Bounds on the pair-binding energy of a wheel with 6 spokes in the attractive Hubbard model

The seven sites have one orbital each, and the 12 bonds are 1–2–…–7, 1–6, 1–7, 2–7, 3–7, 4–7 and 5–7. The Hamiltonian is H = −t Σ hᵢⱼ + U Σ nᵢ↑nᵢ↓, where hᵢⱼ = Σσ (c†ᵢσ cⱼσ + h.c.) hops along a bond. Here t = −1 and U = −1, so energies are in units of |t|.

E(N) is the lowest energy of this finite lattice model with N electrons and any spin. We bound Δ = E(8) + E(6) − 2E(7).

Bounds are rounded outwards (lower ones down, upper ones up). Differences and percentages come from the printed numbers.

The one-electron levels are −2, −1.646, −1 (twice), 1 (twice) and 3.646, so seven free electrons leave an open shell, with three in the two orbitals at −1.

energy | N = 6 | N = 7 | N = 8 | second difference
free electrons | −9.292 | −10.292 | −11.292 | 0.000
least interaction energy | −3 | −3 | −4 | −1
best determinant found (upper bounds) | −10.769 | −12.053 | −13.595 | −0.258
Lanczos vector (upper bounds) | −10.944 | −12.134 | −13.685 | −0.361

The Lanczos vectors have spins 0, 1/2 and 0. To prove Δ < 0, a lower bound on E(7) must exceed the mean of its neighbours' upper bounds, −12.3145. For each N we minimize ⟨H⟩ over moments for which ⟨A†B⟩ is a positive semidefinite matrix and ⟨A†(Σnᵢ − N)⟩ = 0, averaging over the 12 permutations of the sites that preserve H, and verify the dual solution in interval arithmetic. For N = 7 every multiplet has a member with total Sᶻ = ½, so that is fixed too. At odd N, operators that lead to an impossible sector are set to annihilate the state. Rung 0 draws A and B from 1, cᵢσ, nᵢ, nᵢ↑nᵢ↓, cᵢ↑cᵢ↓ and the spins Sᵢ, and each later rung adds a family, all together with adjoints, spin-rotated images and i ↔ j.

rung | added | most moments | seconds | E(6) ≥ | E(7) ≥ | E(8) ≥ | Δ ≥ | Δ ≤
0 | – | 49 | 0.1 | −12.292 | −13.292 | −15.292 | −3.316 | 1.955
1 | nᵢ↓cᵢ↑ on the 7 sites | 67 | 0.1 | −11.236 | −12.298 | −13.743 | −0.711 | −0.033
2 | c†ⱼ↓cᵢ↑cᵢ↓ on the 12 bonds | 161 | 0.2 | −11.219 | −12.271 | −13.740 | −0.691 | −0.087
3 | nᵢcⱼ↑ on the 12 bonds | 283 | 0.4 | −11.068 | −12.211 | −13.713 | −0.513 | −0.207
4 | c†ᵢσ cⱼσ′ and cᵢσ cⱼσ′ on the 12 bonds | 379 | 0.7 | −11.047 | −12.198 | −13.707 | −0.486 | −0.233
5 | c†ₖ↓cᵢ↑cᵢ↓ on the 9 pairs i, k two bonds apart | 485 | 1 | −11.018 | −12.168 | −13.693 | −0.443 | −0.293
6 | nᵢcₖ↑ on the 9 pairs i, k two bonds apart | 532 | 1.6 | −10.981 | −12.148 | −13.690 | −0.403 | −0.333
7 | Sᶻᵢcⱼ↑ + S⁻ᵢcⱼ↓ on the 12 bonds | 755 | 3.5 | −10.974 | −12.147 | −13.688 | −0.394 | −0.335

Rung 1 is the first to prove Δ < 0, so no chemical potential makes N = 7 the ground state. Moving one electron between two separate copies that hold 7 each lowers their total energy by 0.335 to 0.394. Rung 5 shows that the determinants' −0.258 is too high. The last brackets on the three energies are 0.030, 0.013 and 0.003 wide, which makes that on Δ 0.059 wide, or 16% of the trial states' |Δ|.

Rung 7 gives these bounds when it is told less about the sector. With only the mean number fixed, it admits an equal mixture of 6 and 8 electrons, so no list of operators could prove Δ < 0.

rung 7 with | E(6) ≥ | E(7) ≥ | E(8) ≥ | Δ ≥ | Δ ≤
no condition on Sᶻ | −10.974 | −12.325 | −13.688 | −0.394 | 0.021
only ⟨Σnᵢ⟩ = N | −10.975 | −12.344 | −13.688 | −0.395 | 0.059

These are some of the last rung's uncertified moments, with the symmetry-averaged trial states' in brackets.

moment | N = 6 | N = 7 | N = 8
⟨n₁⟩ | 0.764 (0.763) | 0.931 (0.931) | 1.100 (1.100)
⟨n₇⟩ | 1.418 (1.419) | 1.412 (1.413) | 1.400 (1.400)
Σ⟨nᵢ↑nᵢ↓⟩ | 1.787 (1.768) | 1.961 (1.934) | 2.493 (2.487)

Around other electron numbers, rung 7 gives:

N | E(N) ≥ | E(N) ≤ | Δ ≥ | trial Δ | Δ ≤
3 | −5.922 | −5.921 | – | – | –
4 | −8.143 | −8.141 | 0.981 | 0.997 | 1.001
5 | −9.379 | −9.364 | −0.389 | −0.357 | −0.327
6 | −10.974 | −10.944 | 0.362 | 0.390 | 0.450
7 | −12.147 | −12.134 | −0.394 | −0.361 | −0.335
8 | −13.688 | −13.685 | 1.993 | 2.017 | 2.023
9 | −13.230 | −13.219 | −0.356 | −0.349 | −0.327
10 | −13.106 | −13.102 | 0.361 | 0.373 | 0.381
11 | −12.613 | −12.612 | – | – | –